Error bounds on the occupation of π₈ in pterin

Pterin, C₆H₅N₅O, has the SMILES Nc1nc2nccnc2c(=O)[nH]1, whose order numbers its heavy atoms. It is held planar, with these (y, z) in Å: N1 (−0.97, −3.06), C2 (−0.46, −1.80), N3 (−1.27, −0.78), C4 (−0.70, 0.47), N5 (−1.55, 1.52), C6 (−1.00, 2.73), C7 (0.39, 2.94), N8 (1.24, 1.92), C9 (0.70, 0.69), C10 (1.62, −0.47), O11 (2.84, −0.46), N12 (0.92, −1.69), H on N1 (−1.98, −3.14), H on N1 (−0.40, −3.89). The other hydrogens lie on the outer bisectors, with C–H = 1.09 Å and N–H = 1.01 Å. Ĥ is the Coulomb Hamiltonian of 8 of its 14 valence π electrons (76 electrons in all are frozen) in 8 orbitals: π₄² π₅² π₆² π₇² of Hartree–Fock (RHF) in 6-31G, and the lowest 4 of the 5 virtual π combinations closest to the STO-3G space. Its rounded integrals define a finite-basis problem, not the continuum one. Energies are in mEh, with totals counted from E(RHF) = −576.974 Eh. The Fock levels are π₄ −465 (27% on N1), π₅ −443 (42% on N12), π₆ −423 (27% on C6), π₇ −329 (23% on N3), π₈ 123 (24% on N8), π₉ 152 (28% on C4), π₁₀ 239 (25% on C10) and π₁₁ 299. Percentages are uncertified weights of orbitals on atoms and, below, of vectors in excitations i → a of the RHF determinant (only the largest are listed).

ψ is the lowest of 1764 ¹A′ states (in Cs), and A is the occupation of π₈, the number of electrons in that orbital. Operators are projected on these states. Enclose ⟨A⟩ in ψ from the means E, a and standard deviations σ, Δ of Ĥ, A in trial states φ: configuration interaction with at most a given number of unpaired electrons, the seniority. A sharp floor under the second level may be used. Bounds are rounded outwards. Widths are taken from the printed bounds; other table entries, intermediate steps and diagnostics use unrounded values.

As an exception, ratios quoted in the text come from the printed numbers. Bounds on sin θ are rounded up, and the worst-case cos θ down.

The one-electron matrix of A has the rounded eigenvalues 0 (×7), 1. Filling the unrounded ones from either end with 4 pairs gives A₋ = 0 ≤ A ≤ A₊ = 2. The determinant is an eigenstate of A, with Δ = 0, and its σ² = 209² is 7.5% π₆ π₇ → π₈ π₉, 6.2% π₆² → π₈² and 5.0% π₄ π₆ → π₈ π₉. The second ¹A′ level (74% π₇ → π₈), rounded down, is β = 207. A verified Cholesky factorization of Ĥ − β plus a rank-one term proves that only ψ lies below it (this step needs the whole matrix, and is not timed below).

Write ψ = φ cos θ + χ sin θ, with χ ⊥ φ. Any admixture of levels above β adds to the spread of φ's energy, so (Temple, Eckart) tan θ ≤ σ/(β − E), which for seniority 0 is 180.4/(207 + 16.3): at worst, sin θ = 0.629 and cos θ = 0.7774. If B ⪰ 0 has mean b in φ, Cauchy–Schwarz gives ⟨B⟩ ≥ ⟨ψ|B|φ⟩²/b ≥ (b cos θ − Δ sin θ)²/b for a positive bracket (Weinhold). Here a = 0.014 and Δ = 0.1654. For B = A the bracket is 0.014×0.7774 − 0.1654×0.629 = −0.093, which adds nothing to A₋. For B = 2 − A the bracket is 1.986×0.7774 − 0.1654×0.629 = 1.440, so ⟨A⟩ ≤ 2 − 1.440²/1.986 ≈ 0.96.

The same steps for each trial state, with the milliseconds taken to find it, give:
φ | dimension | ms | E | σ | a | Δ | sin θ ≤ | lower | upper
RHF | 1 | <0.1 | 0.0 | 209 | 0.000 | 0 | 0.712 | A₋ | 1.02
seniority 0 | 70 | 0.6 | −16.3 | 180 | 0.014 | 0.165 | 0.629 | A₋ | 0.96
seniority 2 | 630 | 39 | −30.0 | 144 | 0.035 | 0.248 | 0.520 | A₋ | 0.78
seniority 4 | 1470 | 520 | −54.6 | 26.5 | 0.055 | 0.283 | 0.101 | 0.01 | 0.14
seniority 6 | 1750 | 870 | −55.0 | 4.48 | 0.056 | 0.285 | 0.0171 | 0.046 | 0.067

The width at seniority 6 is 38% of 0.0559, the distance from RHF's 0 to the uncertified true 0.0559.

Diagonalization (uncertified) gives E₀ = −55.06 and ⟨A⟩ = 0.0559, and locates the slack. For some of the trial states, the table compares the bound on sin θ that an exact E₀ would allow with the true value, and then shows what the error χ is made of and how much it changes ⟨A⟩:
φ | E − E₀ | Eckart's √((E − E₀)/(β − E₀)) | true sin θ | χ | cosine of χ and (A − a)φ | linear term, sin 2θ ⟨χ, Aφ⟩ | ⟨A⟩ − a
seniority 0 | 39 | 0.39 | 0.22 | 94% doubles | 0.085 | 0.0062 | 0.042
seniority 2 | 25 | 0.31 | 0.18 | 94% doubles | 0.015 | 0.0013 | 0.021
seniority 4 | 0.43 | 0.041 | 0.017 | 57% quadruples | 0.089 | 0.00087 | 0.0012
seniority 6 | 0.012 | 0.0067 | 0.0026 | 98% quadruples | 0.012 | 1.8×10⁻⁵ | 2.5×10⁻⁵

At seniority 2, the bound on sin θ is 2.9 times the truth: it allows for an error only 262 above E₀, while the root-mean-square excitation is 807.

With seniority 6's sin θ ≤ 0.0171, other observables are bounded too:
observable | range | RHF | a | Δ | lower | upper
electric field gradient at O11, Σq(3x² − r²)/r⁵ over all other charges q, about that nucleus (in a.u.) | [−2.17, 3.37] | 0.85 | 0.83 | 1.76 | 0.76 | 0.90
number of promoted electrons, the total occupation of the orbitals that RHF leaves empty | [0, 8] | 0 | 0.147 | 0.535 | 0.129 | 0.168